Temple and Schur bounds for Cr₃Fe as a three-armed star

Site 1 is Fe³⁺ (s = 5/2); sites 2, 3, 4 are Cr³⁺ (s = 3/2). H = Σ J Sᵢ·Sⱼ over 3 bonds (model values, cm⁻¹):
J = 14 on 1–2
J = 12 on 1–3, 1–4
Bound E(S), the lowest energy of total spin S, and find the ground state's spin.

Bounds are rounded outwards (lower ones down, upper ones up), and the squared elements w and the terms of Schur's sum are rounded up. Errors and differences come from the printed numbers.

With S(…) summing spins, H is H₀ = 12 S₁·S(2,3,4) plus V = 2 S₁·S₂. If S(2,4) and S(2,3,4) have spins a and b, H₀ has Kambe's levels ε = −6 b(b+1) + 6 S(S+1) − 52.5. Also 2 S₁·S₂ ≥ −2×(3/2)×(5/2 + 1) = −10.5.

By Weyl, a sector's nth level is at least its nth ε − 10.5; ρ is this bound for n = 2. Its first Kambe state has ⟨H⟩ = η ≥ E, where each bond of V adds J × projection factors × the dot product of the groups it joins. V's squared elements w to other states follow from 6j symbols, and only nonzero ones are listed. Temple gives E ≥ η − Σw/(ρ − η) if η < ρ. The Schur complement gives E ≥ L if L < ρ and Σ w/(ε − 10.5 − L) ≤ η − L.

S = 2, 12 multiplets: (a, b) = (3, 9/2) at ε = −165, (2, 7/2) at −111, (3, 7/2) at −111, (1, 5/2) at −69, …
  η = −165 + 2×(1/3)×(−55/4) = −1045/6, between −174.16667 and −174.16666, and ρ = −121.5.
  To (2, 7/2) at −111: w = 2²×25/24 < 4.167
  To (3, 7/2) at −111: w = 2²×25/72 < 1.389
  Temple: E ≥ −174.16667 − 5.556/52.66666 ≥ −174.2722.
  Schur: L = −174.272 works, as 4.167/52.772 + 1.389/52.772 ≤ 0.07897 + 0.02633 = 0.1053 ≤ 0.10533.

S = 1, 9 multiplets: (a, b) = (2, 7/2) at ε = −135, (3, 7/2) at −135, (1, 5/2) at −93, (2, 5/2) at −93, …
  η = −135 + 2×(2/7)×(−45/4) = −990/7, between −141.42858 and −141.42857. The lowest ε is degenerate, so Weyl's E ≥ −145.5 stands.

Diagonalization certifies −174.261312 ≤ E(2) ≤ −174.261311. Errors from that upper end, relative to η − E ≈ −174.16666 + 174.261311 = 0.094651, with Schur and Ritz keeping the lowest Kambe states exactly:
  Weyl: ≥ −175.5 (1309%)
  Temple: ≥ −174.2722 (12%)
  1 state: ≥ −174.272 (11%), ≤ −174.16666 (100%)
  3 states: ≥ −174.261339 (0.030%), ≤ −174.26105 (0.28%)
  6 states: ≥ −174.261312 (<0.01%), ≤ −174.261311 (<0.01%)
Second-order perturbation theory, −174.16666 − 4.167/54 − 1.389/54 ≈ −174.2695, is too low by 8.7% of η − E.

For other spins Weyl gives E(3) ≥ −139.5 from (3, 9/2), E(0) ≥ −115.5 from (1, 5/2), E(4) ≥ −91.5 from (3, 9/2), and no less for the rest. So S = 2 is lowest, by between −145.5 + 174.261311 = 28.761311 and −141.42857 + 174.261312 = 32.832742 cm⁻¹.